Weighted cluster bounds for the t–Jz model on the square lattice at n = 1/4

Spin-½ electrons move on an infinite two-dimensional lattice, and the operators c are projected so that no site is doubly occupied. The bond vectors, in the lattice basis, are (1,0), (0,1). Each site has four bonds.

  H = Σ_bonds [−t T_ij + Jz(Sᶻ_i Sᶻ_j − (1/4) n_i n_j)],

with T_ij = Σ_σ (c†_iσ c_jσ + h.c.), n_i = n_i↑ + n_i↓ and S_i the spin at i. Here t = 1 and Jz = 1. There are n = 1/4 electrons per site, with any magnetization, and e is the ground-state energy per site. How well do clusters of 2 to 10 sites bound e from below?

Bounds are rounded outwards (lower ones down, upper ones up), and a tiny safety margin can shift even round values. Unless stated otherwise, gaps and percentages come from the printed numbers.

Single bonds. First write H as a sum of two-site operators h.
  2 per cell: h = −T_12 + Sᶻ_1 Sᶻ_2 − 0.25 n_1 n_2. With N = 0 to 2 electrons the lowest levels are 0, −1 and −0.5.
A bond holds N = 1/2 on average, and the cheapest mixture has N = 0 and 1, with weights 1/2 and 1/2, so e ≥ 2 × [1/2 × (0) + 1/2 × (−1)] = −1.0000.

Upper bounds come from trial states. Uncorrelated sites, filled at random, have energy −0.03125. A Fermi sea with one fixed spin direction on each site (a net spin of 0.12 per site) gives e ≤ −0.6741. Separate strips holding 7/8 of the bonds, in matrix-product states of bond dimension 120, give e ≤ −0.6888. A gap is the distance from a lower bound to −0.6888, relative to the energy −0.03125 + 0.6888 ≈ 0.6576 gained over the uncorrelated sites.

Anderson's clusters. Averaging a ground state over the lattice's symmetries keeps its energy and gives equivalent terms equal means. So if a cluster operator h has the same total coefficient, for each type of term, as one cell of H − μ Σ n_i, then e − 0.25μ = ⟨h⟩, which is at least the lowest level λ of h over all sectors of particle number and Sᶻ. Each bound has its own best μ, and a cluster's means refer to a mixture of the lowest states of h with the right density. The table gives the lower bound on e when each total is shared equally, and when the shares are optimized. Sites are named by position, so 10 is the site at (1,0).
row | sites | shape | bonds | largest sector | equal weights | optimized | gap | seconds
(a) | 00 01 10 | path | 2 | 6 | −1.0607 | −1.0001 | 47% | <0.1
(b) | 00 01 10 11 | 4-ring | 4 | 12 | −1.0001 | −1.0001 | 47% | <0.1
(c) | 00 01 02 11 | star | 3 | 12 | −1.1548 | −1.0001 | 47% | <0.1
(d) | 00 01 02 10 11 | 4-ring, one dangling site | 5 | 30 | −0.9836 | −0.9367 | 38% | 0.1
(e) | 01 10 11 12 21 | star | 4 | 30 | −1.0891 | −0.9339 | 37% | <0.1
(f) | 00 01 02 10 11 12 | two 4-rings | 7 | 90 | −0.9313 | −0.9133 | 34% | 0.2
(g) | 01 02 10 11 12 21 | 4-ring, two dangling sites | 6 | 90 | −1.0009 | −0.9126 | 34% | 0.2
(h) | 00 01 02 10 11 12 21 | two 4-rings, one dangling site | 8 | 210 | −0.9649 | −0.9041 | 33% | 0.6
(i) | 00 01 02 10 11 12 20 21 | three 4-rings | 10 | 560 | −0.9406 | −0.9032 | 33% | 2
(j) | 01 02 10 11 12 13 21 22 | two 4-rings, two dangling sites | 9 | 560 | −0.9984 | −0.8986 | 32% | 2
(k) | 00 01 02 10 11 12 20 21 22 | four 4-rings | 12 | 1680 | −0.8928 | −0.8702 | 28% | 2
(l) | 01 02 03 10 11 12 13 21 22 | three 4-rings, one dangling site | 11 | 1680 | −0.9338 | −0.8742 | 28% | 6
(m) | 01 02 03 10 11 12 13 21 22 23 | four 4-rings, one dangling site | 13 | 4200 | −0.8943 | −0.8485 | 24% | 14
(n) | 01 02 10 11 12 13 20 21 22 31 | three 4-rings, two dangling sites | 12 | 4200 | −0.9327 | −0.8558 | 25% | 16
With equal weights (c), (e), (g), (h), (i), (j), (l), (m) and (n) each lose to some smaller cluster. Optimized, (k) with 9 sites beats every equal-weight row. At equal size, optimized (e) beats (d), (g) beats (f) and (j) beats (i) despite having fewer bonds.

Number the sites as listed, from 1. Row (d) has bonds 12 14 23 25 45. Its optimized weights, at μ = −2.69, round to
  h = −0.83(T_12 + T_25)/2 − 0.53(T_14 + T_45)/2 − 0.64 T_23 + 0.74(Sᶻ_1 Sᶻ_2 + Sᶻ_2 Sᶻ_5)/2 + 0.73(Sᶻ_1 Sᶻ_4 + Sᶻ_4 Sᶻ_5)/2 + 0.53 Sᶻ_2 Sᶻ_3 + 0.06(n_1 n_2 + n_2 n_5)/2 + 0.06(n_1 n_4 + n_4 n_5)/2 − 0.62 n_2 n_3 + 0.82(n_1 + n_5)/2 + 1.12 n_2 + 0.45 n_3 + 0.3 n_4.
With 0, 1, 2, … electrons the lowest levels are about 0.00, −0.264, −0.265, 0.07, 0.70, 1.69. The proved minimum gives e ≥ −0.2646 − 2.69 × 0.25 = −0.9371. A separate certificate, not shown, has less rounded coefficients, and its own minimum over all particle numbers gives −0.9367.

Row (f) has bonds 12 14 23 25 36 45 56. Its optimized weights, at μ = −2.91, round to
  h = −1.31(T_12 + T_23 + T_45 + T_56)/4 − 0.05(T_14 + T_36)/2 − 0.64 T_25 + 1.2(Sᶻ_1 Sᶻ_2 + Sᶻ_2 Sᶻ_3 + Sᶻ_4 Sᶻ_5 + Sᶻ_5 Sᶻ_6)/4 + 0.4(Sᶻ_1 Sᶻ_4 + Sᶻ_3 Sᶻ_6)/2 + 0.4 Sᶻ_2 Sᶻ_5 − 0.52(n_1 n_2 + n_2 n_3 + n_4 n_5 + n_5 n_6)/4 + 0.53(n_1 n_4 + n_3 n_6)/2 − 0.51 n_2 n_5 + 0.85(n_1 + n_3 + n_4 + n_6)/4 + 2.06(n_2 + n_5)/2.
The levels are about 0.00, −0.185, −0.186, 0.09, 0.44, 1.13, 1.91. The proved minimum gives e ≥ −0.1862 − 2.91 × 0.25 = −0.9137. A separate certificate with less rounded coefficients gives −0.9133.

Row (g) has bonds 12 14 25 34 45 46. Its optimized weights, at μ = −2.87, round to
  h = −0.42(T_12 + T_25)/2 − 0.95(T_14 + T_45)/2 − 0.63(T_34 + T_46)/2 + 0.65(Sᶻ_1 Sᶻ_2 + Sᶻ_2 Sᶻ_5)/2 + 0.73(Sᶻ_1 Sᶻ_4 + Sᶻ_4 Sᶻ_5)/2 + 0.62(Sᶻ_3 Sᶻ_4 + Sᶻ_4 Sᶻ_6)/2 − 0.09(n_1 n_2 + n_2 n_5)/2 − 0.42(n_1 n_4 + n_4 n_5)/2 + 0.01(n_3 n_4 + n_4 n_6)/2 + 0.99(n_1 + n_5)/2 + 0.3 n_2 + 0.37(n_3 + n_6)/2 + 1.21 n_4.
The levels are about 0.00, −0.195, −0.195, 0.03, 0.32, 0.82, 1.87. The proved minimum gives e ≥ −0.1954 − 2.87 × 0.25 = −0.9129. A separate certificate with less rounded coefficients gives −0.9126.

Row (k) has bonds 12 14 23 25 36 45 47 56 58 69 78 89. In its certificate, at μ = −1.85, h is the sum over rows of the coefficient times the average of the operators.
operators | equal share | mean at equal shares (uncertified) | optimized coefficient, rounded
T_ij, total −2:
  T_12, T_14, T_23, T_36, T_47, T_69, T_78, T_89 | 2/3 | 0.40 | −1.01
  T_25, T_45, T_56, T_58 | 1/3 | 0.48 | −0.99
Sᶻ_i Sᶻ_j, total 2:
  Sᶻ_1 Sᶻ_2, Sᶻ_1 Sᶻ_4, Sᶻ_2 Sᶻ_3, Sᶻ_3 Sᶻ_6, Sᶻ_4 Sᶻ_7, Sᶻ_6 Sᶻ_9, Sᶻ_7 Sᶻ_8, Sᶻ_8 Sᶻ_9 | 2/3 | −0.01 | 0.57
  Sᶻ_2 Sᶻ_5, Sᶻ_4 Sᶻ_5, Sᶻ_5 Sᶻ_6, Sᶻ_5 Sᶻ_8 | 1/3 | −0.01 | 1.43
n_i n_j, total −0.5:
  n_1 n_2, n_1 n_4, n_2 n_3, n_3 n_6, n_4 n_7, n_6 n_9, n_7 n_8, n_8 n_9 | 2/3 | 0.03 | −0.38
  n_2 n_5, n_4 n_5, n_5 n_6, n_5 n_8 | 1/3 | 0.06 | −0.12
n_i, total 1.85:
  n_1, n_3, n_7, n_9 | 4/9 | 0.19 | 0.3
  n_2, n_4, n_6, n_8 | 4/9 | 0.28 | 0.96
  n_5 | 1/9 | 0.36 | 0.59
The levels are about 0.00, −0.25, −0.408, −0.408, −0.408, −0.31, −0.16, 0.11, 0.41, 0.85. The proved minimum gives e ≥ −0.4078 − 1.85 × 0.25 = −0.8703. A separate certificate with less rounded coefficients gives −0.8702. Equal weights let ⟨n_5⟩ exceed ⟨n_1⟩ by 0.17, and the optimum brings both to about 0.25.

Reweighting (k) gains 0.0226, or 11% of its gap at equal weights. By the unrounded bounds of separate runs, reweighting only n_i gives 81% of that gain, only n_i n_j gives 57%, only T_ij gives 33% and only Sᶻ_i Sᶻ_j gives 31%. Reweighting all but n_i gives 68%, all but n_i n_j gives over 99%, all but T_ij gives 91% and all but Sᶻ_i Sᶻ_j gives 99%.

The gap 0.1814 of (k) splits among the terms of H by the difference of their uncertified means:
term | coefficient per site | mean in the bound | in the best trial state | part of the gap
T_ij | −2 | 0.42010 | 0.32921 | 0.1818
Sᶻ_i Sᶻ_j | 2 | −0.00700 | −0.00511 | 0.0038
n_i n_j | −0.5 | 0.03192 | 0.04038 | −0.0042

Result: −0.8485 ≤ e ≤ −0.6888, a gap of 24%. The lower bound comes from row (m), by a separate certificate that is not shown. The best mean-field energy found, −0.6741, is too high by 0.0147 to 0.1744.